Bounds on the magnetization of the extended Hubbard model on the diamond chain at n = 1

Spin-½ electrons move on an infinite one-dimensional lattice with sites A, B and C in each cell. Each cell's bonds, with the far end's cell offset in brackets, are A–B, A–C, B–A(1), C–A(1). Coordination numbers are 4 for A, and 2 for B and C.

  H = Σ_bonds [−t T_ij + V q_i q_j] + Σ_sites (U/2) q_i²,

with T_ij = Σ_σ (c†_iσ c_jσ + h.c.) and q_i = n_i − 1. Here t = 1, V = 1 and U = 1. There is n = 1 electron per site. Let m be twice the total Sᶻ per site, and e(m) the lowest energy per site at that m. How large can m be in a ground state, with and without a field term −b m?

Bounds are rounded outwards (lower ones down, upper ones up), the lines' intercepts down and trial values Φ up; a tiny safety margin can shift even round values. Percentages come from the printed numbers, and the percentage of saturation is rounded up.

Lower bounds come from Anderson's argument. In a symmetry-averaged state equivalent terms have equal means, so one cell of H − 2bSᶻ has the same mean as any cluster operator h with the same total coefficient for each type of term. That mean is at least the lowest level of h over all particle numbers. The equivalent sites are B ~ C. The coefficients are optimized on the sites A0 B0 C0 A1, and then on A0 B0 C0 A1 B1 C1 A2 B2, there with T_ij and S_i·S_j allowed on further pairs (S_i the spin at i), in 28 s a point. Sites are named by position, so B1 is site B of cell 1. Upper bounds are from matrix-product states of bond dimension up to 56. The gap between the two is given relative to the energy 1.200 that the lowest trial state gains over uncorrelated sites, filled at random so as to minimize just the on-site terms. These have energy 0.

At m = 1/9, with sites numbered from 1 as listed, the coefficients on four sites, at b = 0.647, round to
  h = −4(T_12 + T_13 + T_24 + T_34)/4 + 0.5(q_1² + q_4²)/2 + (q_2² + q_3²)/2 + 4(q_1 q_2 + q_1 q_3 + q_2 q_4 + q_3 q_4)/4 − 1.294(Sᶻ_1 + Sᶻ_4)/2 − 2.588(Sᶻ_2 + Sᶻ_3)/2.
With 0, 1, 2, … electrons the lowest levels are about 5.50, 0.62, −2.61, −4.62, −4.956, −4.62, −2.61, 0.62, 5.50. The proved minimum gives e ≥ [−4.9561 + 0.647 × 1/3]/3 ≥ −1.581.

At m = 7/9, the coefficients on four sites, at b = 2.804, round to
  h = −4(T_12 + T_13 + T_24 + T_34)/4 + 0.5(q_1² + q_4²)/2 + (q_2² + q_3²)/2 + 4(q_1 q_2 + q_1 q_3 + q_2 q_4 + q_3 q_4)/4 − 5.608(Sᶻ_1 + Sᶻ_4)/2 − 11.216(Sᶻ_2 + Sᶻ_3)/2.
The levels are about 5.50, −1.14, −6.18, −8.10, −8.412, −8.10, −6.18, −1.14, 5.50. The proved minimum gives e ≥ [−8.4121 + 2.804 × 7/3]/3 ≥ −0.624.

The table's other lower bounds, including all those on 8 sites, come from separate certificates that are not shown. Unless stated otherwise, what follows uses the better lower bound in each row. Full polarization is m = 1. Each certificate holds at every m, as a line of slope b below e(m).
m | lower bound, 4 sites | lower bound, 8 sites | upper bound | gap | the better bound's line
0 | −1.650 | −1.395 | −1.136 | 22% | −1.395
1/9 | −1.581 | −1.357 | −1.200 | 13% | −1.403 + 0.411m
1/3 | −1.437 | −1.250 | −1.158 | 7.7% | −1.434 + 0.551m
5/9 | −1.247 | −1.049 | −0.988 | 5.1% | −2.036 + 1.775m
2/3 | −0.935 | −0.830 | −0.791 | 3.3% | −2.228 + 2.097m
7/9 | −0.624 | −0.580 | −0.547 | 2.8% | −2.608 + 2.607m
The fully polarized state is a single product state, with e(1) = 0 exactly.

Without a field, no line may lie above a trial energy at the ground state's m. Here the state with m = 1/9 reaches −1.200, so m ≤ (−1.200 + 1.434)/0.551 ≤ 0.43. That is 43% of saturation at most. By convexity and spin reversal e(0) is the minimum, so full polarization costs at least 0.000 + 1.200 = 1.2 and at most 0.000 + 1.395 = 1.395 per site. To beat the state with m = 7/9, saturation needs b ≥ (0.000 + 0.547)/(2/9) ≥ 2.461.

In a field, m minimizes e − bm. A line a + sm and a trial value Φ of e − bm then require a + (s − b)m ≤ Φ.
  At b = 0.5 the state with m = 1/3 reaches −1.324, so m ≤ (−1.324 + 2.036)/(1.775 − 0.5) ≤ 0.56.
  At b = 1 the state with m = 5/9 reaches −1.543, so m ≥ (−1.543 + 1.434)/(0.551 − 1) ≥ 0.24 and m ≤ (−1.543 + 2.228)/(2.097 − 1) ≤ 0.63.
  At b = 1.6 the state with m = 5/9 reaches −1.876, so m ≥ (−1.876 + 1.434)/(0.551 − 1.6) ≥ 0.42 and m ≤ (−1.876 + 2.228)/(2.097 − 1.6) ≤ 0.71.
  At b = 2.1 the state with m = 2/3 reaches −2.191, so m ≥ (−2.191 + 1.434)/(0.551 − 2.1) ≥ 0.48 and m ≤ (−2.191 + 2.608)/(2.607 − 2.1) ≤ 0.83.

Convexity also brackets the field that holds a given m between chords (lower limits under 0.01 are left out):
  m = 1/9: b ≤ (−0.988 + 1.357)/(4/9) ≤ 0.84
  m = 1/3: b ≤ (−0.988 + 1.250)/(2/9) ≤ 1.18
  m = 5/9: b ≥ (−1.049 + 1.158)/(2/9) ≥ 0.49 and b ≤ (−0.547 + 1.049)/(2/9) ≤ 2.26
  m = 2/3: b ≥ (−0.830 + 0.988)/(1/9) ≥ 1.42 and b ≤ (0.000 + 0.830)/(1/3) ≤ 2.49
  m = 7/9: b ≥ (−0.580 + 0.791)/(1/9) ≥ 1.89 and b ≤ (0.000 + 0.580)/(2/9) ≤ 2.61